The three lowest ³Pᵉ levels of Be²⁺, with the repulsion screened at κ = 2

Two electrons move in continuous space around a fixed nucleus of charge 4. In atomic units,
H = p₁²/2 + p₂²/2 − 4/r₁ − 4/r₂ + exp(−2r₁₂)/r₁₂.
The ³Pᵉ sector has L = 1, even parity and antisymmetry in the positions of 1 and 2. It has no s orbitals, so its continuum starts at E∞ = −2, the 2p energy of Be³⁺. Enclose its lowest levels E₁ ≤ E₂ ≤ E₃, relative to the binding energies Bₖ = E∞ − Eₖ, taking the bound on E₄ from a homotopy.

Bounds and the final ranges are rounded outwards (lower ends down, upper ends up), but Ritz values along the path to the nearest. Gaps, shortfalls and margins come from the printed numbers, unless stated otherwise.

The start. Dropping exp(−2r₁₂)/r₁₂ leaves the hydrogenic H(0), whose lowest ³Pᵉ levels are at least −4.0000 (2p²), −2.8889 (2p3p), −2.5000 (2p4p), −2.3200 (2p5p), −2.2223 (2p6p), −2.1633 (2p7p), −2.1250 (2p8p), −2.0988 (2p9p) and −2.0800 (2p10p).

The homotopy. H(t) = H(0) + t × exp(−2r₁₂)/r₁₂ increases with t, so a lower bound on a level holds for all later t. Each step picks a t at which level j is still under the known bound ρ on level j + 1, and bounds level j by Temple's inequality, Eⱼ ≥ ⟨H⟩ − σ²/(ρ − ⟨H⟩), for a function of 107 terms with variance σ². It starts from H(0)'s level 5, and rounds each bound down:
t | known | ⟨H(t)⟩ | σ² | new
1 | E₅ ≥ −2.2223 | −2.31601 | 1.28e-5 | E₄ ≥ −2.3162
So the index falls from 5 to 4, and that level's Ritz value at t = 1 is −2.3161.

The lowest Ritz values along the path, in the homotopy's space of 107 terms:
t | E₁ | E₂ | E₃ | E₄
0 | −4.0000 | −2.8889 | −2.5000 | −2.3200
0.25 | −3.9854 | −2.8834 | −2.4979 | −2.3190
0.5 | −3.9712 | −2.8781 | −2.4959 | −2.3180
0.75 | −3.9574 | −2.8729 | −2.4939 | −2.3170
1 | −3.9439 | −2.8678 | −2.4920 | −2.3161

Temple and Lehmann. Take the bound on E₄ as ρ = −2.3162. No level lies between E₃ and ρ, so (H − E₃)(H + 2.3162) ≥ 0. Any ψ with ⟨H⟩ < −2.3162 and variance σ² then gives E₃ ≥ ⟨H⟩ − σ²/(−2.3162 − ⟨H⟩). Temple's bound uses the third Rayleigh–Ritz function, and Lehmann's the function that maximizes the right-hand side, among
ψ = AP(Ω) exp(−2r₁ − 0.98r₂) + AP(Ω − 2) exp(−3r₁ − 3r₂) − (1 ↔ 2),
where wⱼ = xⱼ + iyⱼ, A = w₁z₂ − z₁w₂, and each P(n) is any polynomial of degree n in r₁, r₂, r₁₂ (absent for n < 0). The table gives the Ritz upper bound, that function's variance, the two lower bounds, and the gap from Lehmann to Ritz.
Ω | terms | Ritz | σ² | Temple | Lehmann | gap/B₃ | seconds
1 | 4 | −1.62 | 1.28 | – | – | – | 0.04
2 | 11 | −2.4918 | 0.00202 | −2.504 | −2.5004 | 0.017 | 0.09
3 | 23 | −2.49195 | 5.05e-4 | −2.4949 | −2.4940 | 0.0042 | 0.2
4 | 42 | −2.491979 | 7.54e-5 | −2.49241 | −2.49232 | 6.9e-4 | 0.4
5 | 69 | −2.491982 | 9.72e-6 | −2.492038 | −2.492021 | 7.9e-5 | 0.7
6 | 106 | −2.4919828 | 1.63e-6 | −2.4919921 | −2.4919887 | 1.2e-5 | 1
7 | 154 | −2.49198285 | 3.10e-7 | −2.4919847 | −2.4919839 | 2.1e-6 | 2
Up to Ω = 1 the Ritz value exceeds −2.3162, so no lower bound is given. Interval arithmetic certifies −2.4919839 ≤ E₃ ≤ −2.49198285, and the upper bound gives the scale B₃ ≈ 0.4920.

A certificate of 10 terms:
ψ = (1 − 0.974r₂ + 0.191r₂² − 0.000995r₂r₁₂) A exp(−2r₁ − 0.98r₂) + (−0.148 − 0.366r₂ + 0.187r₁₂ − 0.207r₁r₂ + 0.442r₂r₁₂ − 0.149r₁₂²) A exp(−3r₁ − 3r₂) − (1 ↔ 2)
has ⟨H⟩ ≈ −2.491932 and σ² ≈ 1.83e-4. Subtracting 1.83e-4/0.175732 gives E₃ ≥ −2.49298, which is 0.0020 B₃ short of the upper bound. Refitting without each term in turn, with unrounded coefficients, multiplies the shortfall by 270, 330, 380, 1.1, 2.1, 2.2, 2.3, 1.6, 2.7, 2.7.

What mattered for E₃. With the space at Ω = 6 restricted in one way at a time, the unrounded bounds lie this far from the unrounded Ritz value at Ω = 7, in units of B₃:
restriction | terms | Ritz above | Lehmann below
full space | 106 | 9.6e-8 | 1.2e-5
without exp(−3r₁ − 3r₂) | 84 | 2.5e-5 | 5.8e-4
no r₁₂ in P | 37 | 2.3e-4 | 5.9e-4
even powers of r₁₂ in P | 64 | 4.9e-5 | 5.6e-4
P linear in r₁₂ | 64 | 2.0e-5 | 4.9e-4
P quadratic in r₁₂ | 83 | 2.5e-6 | 2.3e-4

Level 2. The lower bound on E₃, rounded down, now serves as ρ = −2.492, with
ψ = AP(Ω) exp(−2r₁ − r₂) + AP(Ω − 2) exp(−3r₁ − 3r₂) − (1 ↔ 2).
Ω | terms | Ritz | σ² | Temple | Lehmann | gap/B₂ | seconds
1 | 4 | −2.8137 | 0.0343 | −2.93 | −2.891 | 0.089 | 0.03
2 | 11 | −2.8636 | 0.0136 | −2.901 | −2.880 | 0.019 | 0.07
3 | 23 | −2.86770 | 0.00144 | −2.8716 | −2.86844 | 8.5e-4 | 0.1
4 | 42 | −2.867827 | 1.64e-4 | −2.86827 | −2.867889 | 7.1e-5 | 0.2
5 | 69 | −2.8678336 | 1.99e-5 | −2.867887 | −2.867856 | 2.6e-5 | 0.5
6 | 106 | −2.86783419 | 2.62e-6 | −2.8678412 | −2.8678387 | 5.2e-6 | 1
7 | 154 | −2.86783425 | 4.14e-7 | −2.8678354 | −2.86783496 | 8.2e-7 | 2
So −2.86783496 ≤ E₂ ≤ −2.86783425, and the upper bound gives the scale B₂ ≈ 0.8678.

Uncertified moments of three trial functions for E₂, where a cusp is the mean logarithmic slope of ψ/A at contact:
function | Ritz, Ω = 2 | Lehmann, Ω = 2 | Ritz, Ω = 7
⟨r₁⟩ = ⟨r₂⟩ | 2.273 | 2.818 | 2.227
⟨r₁₂⟩ | 3.524 | 4.568 | 3.443
⟨1/r₁₂⟩ | 0.3628 | 0.2619 | 0.3747
cusp in r₁ (Kato's value: −2) | −2.078 | −2.011 | −1.999
cusp in r₁₂ (Kato's value: 0.25) | 0.0133 | 0.0433 | 0.245

Level 1. The lower bound on E₂, rounded down, now serves as ρ = −2.87, with
ψ = AP(Ω) exp(−2r₁ − 2r₂) + AP(Ω − 2) exp(−4.4r₁ − 4.4r₂) − (1 ↔ 2).
Ω | terms | Ritz | σ² | Temple | Lehmann | gap/B₁ | seconds
0 | 1 | −3.940 | 0.0184 | −3.958 | −3.958 | 0.0093 | 0.02
1 | 3 | −3.9434 | 0.00615 | −3.9492 | −3.9478 | 0.0023 | 0.03
2 | 8 | −3.9438 | 0.00197 | −3.9457 | −3.9450 | 6.2e-4 | 0.08
3 | 16 | −3.94387 | 4.74e-4 | −3.94432 | −3.94416 | 1.5e-4 | 0.2
5 | 47 | −3.94389009 | 1.39e-5 | −3.943904 | −3.9438981 | 4.1e-6 | 0.5
7 | 104 | −3.943890447 | 1.86e-7 | −3.94389063 | −3.94389056 | 5.8e-8 | 1
So −3.94389056 ≤ E₁ ≤ −3.943890447, and the upper bound gives the scale B₁ ≈ 1.944.

A certificate of 8 terms:
ψ = (1 + 0.21r₁₂ + 0.045r₂² − 0.0068r₁r₂ − 0.097r₁₂² − 0.0037r₂²r₁₂ + 0.022r₁₂³ − 0.0019r₁₂⁴) A exp(−2r₁ − 2r₂) − (1 ↔ 2)
has ⟨H⟩ ≈ −3.943776 and σ² ≈ 4.00e-4. Subtracting 4.00e-4/1.073776 gives E₁ ≥ −3.94415, which is 1.3e-4 B₁ short of the upper bound. Refitted without each term in turn, the shortfall grows by factors of 310, 18, 2.4, 1.2, 5.6, 1.1, 2.7, 1.7.

Where the slack in E₁ is. By quadrature, each range of the larger distance holds these shares of the Ritz function's probability and variance:
max(r₁, r₂) | probability at Ω = 5 | σ² at Ω = 2 | σ² at Ω = 5
below 0.5 | 0.2% | 13.1% | 2.7%
0.5 to 1 | 12.1% | 55.6% | 33.0%
1 to 2 | 66.8% | 26.3% | 56.1%
2 to 5 | 20.9% | 5.0% | 7.8%
above 5 | < 0.1% | < 0.1% | 0.4%

What the starting level buys:
start at t = 0 | steps in t | E₄ ≥ | margin over E₃'s upper bound, in B₃
E₄ ≥ −2.32 | none | −2.32 | 0.35
E₅ ≥ −2.2223 | 1 | −2.3162 | 0.36
E₆ ≥ −2.1633 | 1, 1 | −2.3162 | 0.36
E₇ ≥ −2.125 | 1, 1, 1 | −2.3162 | 0.36
E₈ ≥ −2.0988 | 1, 1, 1, 1 | −2.3162 | 0.36
E₉ ≥ −2.08 | 1, 1, 1, 1, 1 | −2.3162 | 0.36

What follows. One unit of energy is about 27.211 eV, and the approximate values come from the lower ends. The last 2 columns show how far each lower bound falls short of the best upper one, divided by that level's scale.
k | Bₖ | ≈ Bₖ in eV | H(0) | Lehmann
1 | 1.943890447 to 1.943890560 | 52.9 | 0.029 | 5.8e-8
2 | 0.86783425 to 0.86783496 | 23.6 | 0.024 | 8.2e-7
3 | 0.49198285 to 0.49198390 | 13.4 | 0.016 | 2.1e-6
The fourth ³Pᵉ level is bound by at most 0.32.